A two-electron Si quantum dot in a magnetic field

Two electrons move in a continuous plane with ħω₀ = 1 meV of parabolic confinement and a perpendicular field of 0.3 T. Si is modelled by one band with m* = 0.19, dielectric constant 11.7 and |g*| = 2, taking 1 hartree = 27211.4 meV and μ_B = 0.057884 meV/T as exact. Is the ground state a singlet or a triplet?

Bounds on ε, on energies and on the fields at which levels change order are rounded outwards (lower ones down, upper ones up). Percentages come from the printed bounds.

In meV, ½ħω_c = 0.057884 × 0.3/0.19 = 0.0913958, ħω = √(1² + 0.0913958²) = 1.00417, and the effective hartree is 27211.4 × 0.19/11.7² = 37.7688. So the relative motion is p² + r²/4 + λ/r with λ = √(37.7688/1.00417) = 6.13286. If λ/r raises its lowest level of angular momentum m by ε, the energy is 1.00417(2 + m + ε) − 0.0913958m, less 2 × 0.057884 × 0.3 = 0.034730 for the triplets of odd m. Only m ≥ 0 can win.

In the free state, Bazley gives ε ≥ min(λ/⟨r⟩, 2), and first order ε ≤ λ⟨r⟩/(2m + 1). The tangent 1/r ≥ 3/2a − r²/2a³ leaves an oscillator.
m | ⟨r⟩ | Bazley | a | tangent | first order
0 | √(π/2) | 2.000 | 2.4 | 3.8330 + 1(√0.1127 − 1), so 3.168 | 7.687
1 | (3/2)√(π/2) | 2.000 | 2.6 | 3.5382 + 2(√0.3021 − 1), so 2.637 | 3.844
2 | (15/8)√(π/2) | 2.000 | 2.9 | 3.1722 + 3(√0.4971 − 1), so 2.287 | 2.883

Now let f be that state times n powers of r. Rayleigh–Ritz gives upper bounds, and the inner projection λ/r ≥ λ|g⟩⟨g|r|g⟩⁻¹⟨g|, on the functions g = (free Hamiltonian − energy)f, gives lower ones.
m | at λ = 0 | simple bounds | n = 8
0 | 2.008 | [5.189, 9.728] | [5.86663, 5.86664]
1 | 2.886 | [5.534, 6.747] | [5.94441, 5.94442]
2 | 3.834 | [6.130, 6.729] | [6.39451, 6.39452]
The tangent at a = 3.2 puts m = 3 above 6.759 even with the Zeeman term, and rises by about 0.70 for each further m. So the ground state is the m = 0 singlet, with the m = 1 triplet 0.07777 to 0.07779 meV higher. Of the listed m, the simple bounds would leave m = 0, 1 and 2 open.

The first five m have these energies at other fields, where a higher m may lie lower.
B (T) | ħω | λ | m = 0 | m = 1 | m = 2 | m = 3 | m = 4
0 | √(1 + 0²) = 1.000 | 6.146 | [5.847, 5.848] | [6.050, 6.051] | [6.554, 6.555] | [7.226, 7.227] | [7.994, 7.995]
0.075 | √(1 + 0.022849²) = 1.0003 | 6.145 | [5.849, 5.850] | [6.020, 6.021] | [6.510, 6.511] | [7.151, 7.152] | [7.904, 7.905]
0.15 | √(1 + 0.0456979²) = 1.00104 | 6.142 | [5.852, 5.853] | [5.992, 5.993] | [6.469, 6.470] | [7.078, 7.079] | [7.818, 7.819]
0.45 | √(1 + 0.13709²) = 1.0094 | 6.117 | [5.889, 5.890] | [5.906, 5.907] | [6.331, 6.332] | [6.821, 6.822] | [7.511, 7.512]
0.6 | √(1 + 0.18279²) = 1.0166 | 6.095 | [5.922, 5.923] | [5.877, 5.878] | [6.278, 6.279] | [6.711, 6.712] | [7.379, 7.380]
0.9 | √(1 + 0.2742²) = 1.037 | 6.035 | [6.013, 6.014] | [5.848, 5.849] | [6.205, 6.206] | [6.528, 6.529] | [7.157, 7.158]

These selected pairs of levels provably change order:
m | n | between (T) | width/upper end | time
0 and 1 | 2 | not resolved | – | –
0 and 1 | 3 | 0.425 and 0.500 | 15% | 0.31 s
0 and 1 | 4 | 0.4889 and 0.4900 | 0.22% | 0.21 s
0 and 1 | 6 | 0.48948 and 0.48949 | 0.0020% | 0.17 s
1 and 3 | 8 | 2.56288 and 2.56289 | 0.00039% | 0.25 s